Ground-state phase diagram of the 3-state Potts model on the bcc lattice

The infinite bcc lattice consists of the integer points (x, y, z) with all three coordinates even or all odd, with metric R² = x² + y² + z². Each site has one of 3 colours s, and H = Σ J δ(sᵢ, sⱼ), counting each pair once, with couplings labelled by symmetry class.

class | R² | example | pairs per site
1 | 3 | (0,0,0) to (1,1,1) | 4
3 | 8 | (0,0,0) to (2,2,0) | 6
5 | 12 | (0,0,0) to (2,2,2) | 4

Bound the ground-state energy per site, E₀, for all real J₁, J₃ and J₅.

With spatial averages P = ⟨δ(sᵢ, sⱼ)⟩, the energy per site is E = 4J₁P₁ + 6J₃P₃ + 4J₅P₅. An inequality that holds in every state of a small cluster can be averaged over all the cluster's symmetry images. That makes it a linear constraint on these moments in any configuration, periodic or not. Below, a, b, c, … are the values on a cluster's sites, in order, and brackets give the classes of their pairs.

On the straight row a (0,0,0), b (1,1,1), c (2,2,2) [ab, bc in class 1; ac in 5], weights 1, −1, 1 give ⟨Σ N²⟩ = 3 − 4P₁ + 2P₅ ≥ 1, or L₁ = 1 − 2P₁ + P₅ ≥ 0. Here N is the total weight of the sites of one colour, and 3 integers with a given sum have the least Σ N² when as equal as possible.
On the regular tetrahedron a (0,0,0), b (2,2,0), c (2,0,2), d (0,2,2) [all pairs in class 3], unit weights give ⟨Σ N²⟩ = 4 + 12P₃ ≥ 4+1+1, or L₂ = −1 + 6P₃ ≥ 0.
On the centred tetrahedron a (0,0,0), b (2,2,0), c (1,1,1), d (2,0,2), e (0,2,2) [ac, bc, cd, ce in 1; ab, ad, ae, bd, be, de in 3], unit weights give ⟨Σ N²⟩ = 5 + 8P₁ + 12P₃ ≥ 4+4+1, or L₃ = −1 + 2P₁ + 3P₃ ≥ 0.
On the sites of L₃, weights 1, 1, −2, 1, 1 give ⟨Σ N²⟩ = 8 − 16P₁ + 12P₃ ≥ 1+1, or L₄ = 3 − 8P₁ + 6P₃ ≥ 0.
On a (−1,−1,−1), b (0,0,0), c (2,0,0), d (1,1,1) [ab, bd, cd in 1; bc in a further class 2, with R² = 4; ac in a further class 4, with R² = 11; ad in 5], unit weights give ⟨Σ N²⟩ = 4 + 6P₁ + 2P₅ + 2P₂ + 2P₄ ≥ 4+1+1, or −1 + 3P₁ + P₅ + P₂ + P₄ ≥ 0. On a (0,0,0), b (0,2,0), c (−1,−1,1), d (1,1,1), e (2,0,2) [ac, ad, bd, de in 1; ab in 2; ae, cd in 3; bc, ce in 4; be in 5], weights −1, 1, −1, 1, 1 give ⟨Σ N²⟩ = 5 + 4P₁ − 4P₃ + 2P₅ − 2P₂ − 4P₄ ≥ 1, or 2 + 2P₁ − 2P₃ + P₅ − P₂ − 2P₄ ≥ 0. On a (0,0,0), b (2,2,0), c (−1,1,1), d (1,1,1), e (0,0,2), f (2,2,2) [ac, ad, bd, ce, de, df in 1; ae, bf, cd in 2; ab, ef in 3; bc, cf in 4; af, be in 5], weights −1, 2, 1, 1, 2, −1 give ⟨Σ N²⟩ = 12 + 6P₁ − 8P₃ + 10P₅ − 6P₂ + 2P₄ ≥ 4+1+1, or 3 + 3P₁ − 4P₃ + 5P₅ − 3P₂ + P₄ ≥ 0. Adding these three with weights 7, 4 and 1 cancels P₂ and P₄ and leaves 4 + 32P₁ − 12P₃ + 16P₅ ≥ 0, or L₅ = 1 + 8P₁ − 3P₃ + 4P₅ ≥ 0.
On a (1,1,−1), b (0,0,0), c (2,0,0), d (0,2,0), e (2,2,0), f (1,−1,1), g (−1,1,1), k (1,1,1), l (0,0,2), m (2,0,2), o (0,2,2), with [ab] for δ(a, b), add these lines, whose means follow the arrows:
  −([ck] + [dk] + [kl]) − 2([ab] + [ac] + [ad] + [ae] + [bf] + [bg] + [cf] + [dg] + [ek] + [fl] + [fm] + [gl] + [go] + [km] + [ko]) − 3[bk] → −36P₁
  3([be] + [bm] + [bo] + [em] + [eo] + [mo]) + 2([cd] + [cl] + [dl]) + [af] + [ag] + [fg] → 27P₃
  −3([co] + [dm] + [el]) → −9P₅
  2([ak] + [fk] + [gk]) − ([ce] + [cm] + [de] + [do] + [lm] + [lo]) → 0, in class 2
Over 3¹¹ states the least sum is −18, so L₆ = 2 − 4P₁ + 3P₃ − P₅ ≥ 0.
On a cluster of 11 sites, optimized weights (not listed), checked on all 3¹¹ states, give L₇ = −1 + 8P₁ + 3P₃ − P₅ ≥ 0.
On a cluster of 11 sites, optimized weights (not listed), checked on all 3¹¹ states, give L₈ = −3 + 16P₁ + 12P₃ − 4P₅ ≥ 0.
On a (1,1,−1), b (0,0,0), c (2,0,0), d (0,2,0), e (2,2,0), f (1,−1,1), g (−1,1,1), k (1,1,1), l (0,0,2), m (2,0,2), o (0,2,2), p (2,2,2), add:
  4([ab] + [bf] + [bg] + [bk]) + 3([ac] + [ad] + [cf] + [dg] + [fl] + [gl]) + 2([ae] + [ck] + [dk] + [ek] + [fm] + [go] + [kl] + [km] + [ko]) → 52P₁
  3([be] + [bm] + [bo] + [cd] + [cl] + [dl]) + 2([af] + [ag] + [em] + [eo] + [fg] + [mo]) → 30P₃
  −2([bp] + [co] + [dm] + [el]) → −8P₅
  2([ak] + [fk] + [gk]) + [bc] + [bd] + [bl] − ([ce] + [cm] + [de] + [do] + [ep] + [lm] + [lo] + [mp] + [op]) → 0, in class 2
  [al] + [cg] + [df] − ([ap] + [fp] + [gp]) → 0, in class 4
Over 3¹² states the least sum is 10, so L₉ = −5 + 26P₁ + 15P₃ − 4P₅ ≥ 0.

These, with the obvious P₁ ≥ 0, 1 − P₃ ≥ 0, P₅ ≥ 0 and 1 − P₅ ≥ 0, enclose a polytope with 17 vertices. As E is linear, its least value at a vertex bounds E₀ from below.

vertex | k with Lₖ = 0 | P₁ | P₃ | P₅ | E
I | 1, 6 | 1 | 1 | 1 | 4J₁ + 6J₃ + 4J₅
II | – | 0 | 1 | 1 | 6J₃ + 4J₅
III | 2, 4, 6 | 1/2 | 1/6 | 1/2 | 2J₁ + J₃ + 2J₅
IV | 3, 5, 7, 9 | 0 | 1/3 | 0 | 2J₃
V | 1, 4, 6 | 3/4 | 1/2 | 1/2 | 3J₁ + 3J₃ + 2J₅
VI | 1 | 1/2 | 1 | 0 | 2J₁ + 6J₃
VII | 2, 6 | 3/8 | 1/6 | 1 | (3J₁ + 2J₃ + 8J₅)/2
VIII | 5 | 1/4 | 1 | 0 | J₁ + 6J₃
IX | 5 | 0 | 1 | 1/2 | 6J₃ + 2J₅
X | 7 | 0 | 2/3 | 1 | 4J₃ + 4J₅
XI | 2, 3 | 1/4 | 1/6 | 0 | J₁ + J₃
XII | 2, 8 | 5/16 | 1/6 | 1 | (5J₁ + 4J₃ + 16J₅)/4
XIII | 7, 8 | 1/16 | 1/2 | 1 | (J₁ + 12J₃ + 16J₅)/4
XIV | 1, 2, 4 | 1/2 | 1/6 | 0 | 2J₁ + J₃
XV | 2, 3, 8 | 1/4 | 1/6 | 3/4 | J₁ + J₃ + 3J₅
XVI | 3, 8, 9 | 1/8 | 1/4 | 1/2 | (J₁ + 3J₃ + 4J₅)/2
XVII | 7, 8, 9 | 1/16 | 11/24 | 7/8 | (J₁ + 11J₃ + 14J₅)/4

Periodic structures realize these:
I: colour 1 everywhere.
II: colour 1 where x ≡ 0 mod 2; otherwise colour 2 (2-site cell).
III: colour 1 where x − z ≡ 0 mod 3; colour 2 for 2; otherwise colour 3 (3-site cell).
IV: colour 1 where z ≡ 0 mod 3; colour 2 for 1; otherwise colour 3 (3-site cell).
V: colour 1 where x − z ≡ 0, 2 mod 8; otherwise colour 2 (4-site cell).
VI: colour 1 where x + y + z ≡ 0, 1 mod 4; otherwise colour 2 (4-site cell).
VII: colour 1 at (0,0,0); colour 2 at (0,2,0); otherwise colour 3, with periods (1,1,1), (−1,3,−1), (−1,−1,3) (4-site cell).
VIII: colour 1 where x + y + z ≡ 0 mod 4; colour 2 for 1; otherwise colour 3 (4-site cell).
IX: colour 1 where x + y + z ≡ 0 mod 4; colour 2 for 2; otherwise colour 3 (4-site cell).
X: colour 1 at (0,0,0); colour 2 at (0,0,2); otherwise colour 3, with periods (0,2,0), (2,0,2), (2,0,−2) (4-site cell).
XI: colour 1 where 3x − z ≡ 0, 2 mod 12; colour 2 for 4, 6; otherwise colour 3 (6-site cell).
XII: colour 1 at (0,0,0), (1,3,1); colour 2 at (2,0,0), (1,1,1), (0,0,2); otherwise colour 3, with periods (2,2,2), (2,−2,2), (−2,2,2) (8-site cell).
XIII: colour 1 at (0,0,0), (1,1,3); colour 2 at (1,1,1), (3,1,1), (1,3,1); otherwise colour 3, with periods (2,2,2), (2,−2,2), (−2,2,2) (8-site cell).
XIV: colour 1 where 5x − z ≡ 0, 2, 6, 20 mod 24; colour 2 for 12, 16, 18, 22; otherwise colour 3 (12-site cell).

No structure was found for XV, XVI or XVII, so the bounds do not meet everywhere. At J₁ = 50, J₃ = 20, J₅ = −9, for example, XVII and XIII give 36 ≤ E₀ ≤ 73/2, a gap of 0.20% of the range of the realized vertices' energies, 73/2 to 284. A realized vertex is a ground state wherever no adjacent vertex (in brackets) is lower, for example:
VIII: J₁ + 4J₃ ≤ 0 (IV), J₁ ≥ 0 (VI), 2J₅ ≥ J₁ (IX).
IX: J₅ ≥ 0 (II), 2J₃ + J₅ ≤ 0 (IV), J₁ ≥ 2J₅ (VIII).
X: J₃ ≥ 0 (II), J₃ + 2J₅ ≤ 0 (IV), J₁ ≥ 4J₃ (XIII).
XI: J₃ ≥ J₁ (IV), J₁ ≥ 0 (XIV), J₅ ≥ 0 (XV).
XII: J₁ ≥ 0 (VII), 2J₃ ≥ J₁ (XIII), J₁ + 4J₅ ≤ 0 (XV).
XIII: 4J₃ ≥ J₁ (X), J₁ ≥ 2J₃ (XII), J₃ + 2J₅ ≤ 0 (XVII).
XIV: J₅ ≥ 0 (III), J₁ + 2J₃ + 2J₅ ≥ 0 (V), J₃ ≥ 0 (VI), J₁ ≤ 0 (XI).

The last table starts from the box in which each moment has its own range, and admits the Lₖ by cluster size. It counts the region's vertices and those that a structure realizes. The searches whose results were kept took 1 s.

inequalities | vertices | realized | relative volume
none | 8 | 2 | 1.99
up to 3 sites | 8 | 3 | 1.50
up to 4 sites | 8 | 4 | 1.25
up to 5 sites | 11 | 6 | 1.09
up to 6 sites | 12 | 8 | 1.07
up to 11 sites | 16 | 14 | 1.001
up to 12 sites | 17 | 14 | 1.000